Zero-range trimers of two identical ⁴He bosons and one ⁵³Cr atom

Two identical ⁴He bosons and one ⁵³Cr atom are at rest in the continuum, with orbital angular momentum L = 0. Units are such that ħ²/2m = 1 and 4/53. The ⁴He–⁵³Cr and ⁴He–⁴He pairs have zero-range s-wave forces, which act only while the third particle's wave number q is below Λ = 1. The scattering length is a₁ = −50, −100, −3000, ∞, 5000, 100 or 20 for the first, with a₂ = 200. Enclose the trimers' energies E = −B.

Bounds and ranges are rounded outwards (lower ends down, upper ends up), with λ and each entry of Schur's maximum rounded up. Percentage excesses come from the printed bounds.

Counting levels. Below the dimer threshold, the number of levels under −B equals the number of eigenvalues above 1 of the Skorniakov–Ter-Martirosian kernel K(q, q′) on 0 < q < Λ (Birman–Schwinger). With k = ħ²/2m, a pair ij and its spectator l have kinetic energy κp² + νq², where κ = kᵢ + kⱼ and ν = kₗ + kᵢkⱼ/κ, and d(q) is the pair's inverse scattering amplitude. Passing a particle k from a pair κ to a pair κ′ contributes w/(π sin φ) times the Legendre function Q₀(z) = artanh(1/z), where sin φ = k/√(κκ′) and w counts the exchanges:
⁴He–⁵³Cr has κ = 57/53 and ν = 61/57, so d₁(q) = √(0.9951q² + (53/57)B) − 1/a₁;
⁴He–⁴He has κ = 2 and ν = 61/106, so d₂(q) = √(0.2877q² + (1/2)B) − 1/a₂;
w = 1 and sin φ ≈ 0.07018 give K₁₁ ≈ 4.536 Q₀[((57/53)q² + (57/53)q′² + B)/((8/53)qq′)]/√(d₁(q) d₁(q′));
w = √2 and sin φ ≈ 0.6818 give K₁₂ ≈ 0.6602 Q₀[(2q² + (57/53)q′² + B)/(2qq′)]/√(d₁(q) d₂(q′)).
K is symmetric, and its other blocks vanish. These decimals are rounded, and everything is calculated from the unrounded κ, ν and sin φ.

Scale invariance. At B = 1/a = 0 and without the cut-off, each block multiplies q^(is − 1/2) by 2w sinh(φs)/[s sin 2φ cosh(πs/2)], with q measured in units of √κ. At s = 0 these form the matrix [1.0033, 2.1274; 2.1274, 0], whose top eigenvalue is at most λ = 2.688. It falls to 1 at s₀ ∈ [1.10745, 1.10746], so when every a is infinite there is an Efimov tower, with energy ratios tending to exp(2π/s₀) ≈ 291.1. Since Q₀ is positive and falls as B grows, Schur's test rules out levels below −B if d(q) ≥ λq√(ν/κ) for all q < Λ. Take a₁ = 100, where the threshold is at B ≈ 0.0001075. The worst q is Λ, so B ≤ max of κ(λΛ√(ν/κ) + 1/a)² − νΛ², that is of 6.72 and 3.62.

Sharper tests. A trace of K² or K⁴ below 1 also excludes levels. For two-sided bounds, K is interpolated at n Gauss points on each of about 5 panels (more at shallower depths). Analyticity bounds the error in the Hilbert–Schmidt norm by a δ ∝ 3⁻ⁿ, and no eigenvalue moves by more. For the lowest level:
test | B ≥ | B ≤ | its excess over the best lower bound | time
Schur's test | – | 6.72 | 10875% | <0.01 s
tr K² < 1 | – | 0.106 | 73% | 0.06 s
tr K⁴ < 1 | – | 0.0691 | 13% | 0.05 s
n = 7, δ ≈ 0.12 | 0.035 | 0.11 | 80% | 0.09 s
n = 10, δ ≈ 0.0043 | 0.0600 | 0.0625 | 2.1% | 0.09 s
n = 14, δ ≈ 5.3×10⁻⁵ | 0.061214 | 0.061245 | 0.026% | 0.1 s
n = 19, δ ≈ 2.2×10⁻⁷ | 0.06122909 | 0.06122933 | 0.00039% | 0.1 s
At that level K's largest eigenvalues in size are about 1.000, −0.625, 0.178, −0.119 and 0.034; all but the 1 are slack in the traces. The leading eigenvector is 62% ⁴He–⁵³Cr and 38% ⁴He–⁴He. As the depth below threshold shrinks, the three highest eigenvalues rise (uncertified; the trace runs over all, unrounded):
depth | first | second | third | tr K²
6 | 0.0343 | 0.00012 | 6.1×10⁻⁷ | 0.001647
0.6 | 0.3437 | 0.0174 | 0.00116 | 0.1636
0.06 | 1.005 | 0.1805 | 0.0349 | 1.454
0.006 | 1.579 | 0.5153 | 0.1611 | 3.896
0.0006 | 2.017 | 0.9217 | 0.3766 | 7.110
6×10⁻⁶ | 2.837 | 1.585 | 0.7759 | 15.43
6×10⁻⁸ | 3.121 | 1.701 | 0.8442 | 18.06

The spectrum, with n = 19 (14 for the last column) and up to five levels. Depths are measured from the threshold.
a₁ | threshold B | depths of the levels | any other is shallower than
−50 | 5.000×10⁻⁵ | [0.05290, 0.05291]; [2.972×10⁻⁵, 2.973×10⁻⁵] | 5×10⁻⁹
−100 | 5.000×10⁻⁵ | [0.05558, 0.05559]; [9.959×10⁻⁵, 9.960×10⁻⁵] | 5×10⁻⁹
−3000 | 5.000×10⁻⁵ | [0.05824, 0.05825]; [0.0002268, 0.0002269] | 5×10⁻⁹
∞ | 5.000×10⁻⁵ | [0.05833, 0.05834]; [0.0002325, 0.0002326] | 5×10⁻⁹
5000 | 5.000×10⁻⁵ | [0.05839, 0.05840]; [0.0002359, 0.0002360] | 5×10⁻⁹
100 | 0.0001075 | [0.06112, 0.06113]; [0.0003933, 0.0003935] | 1×10⁻⁸
20 | 0.002689 | [0.07077, 0.07078]; [0.0001033, 0.0001034] | 3×10⁻⁷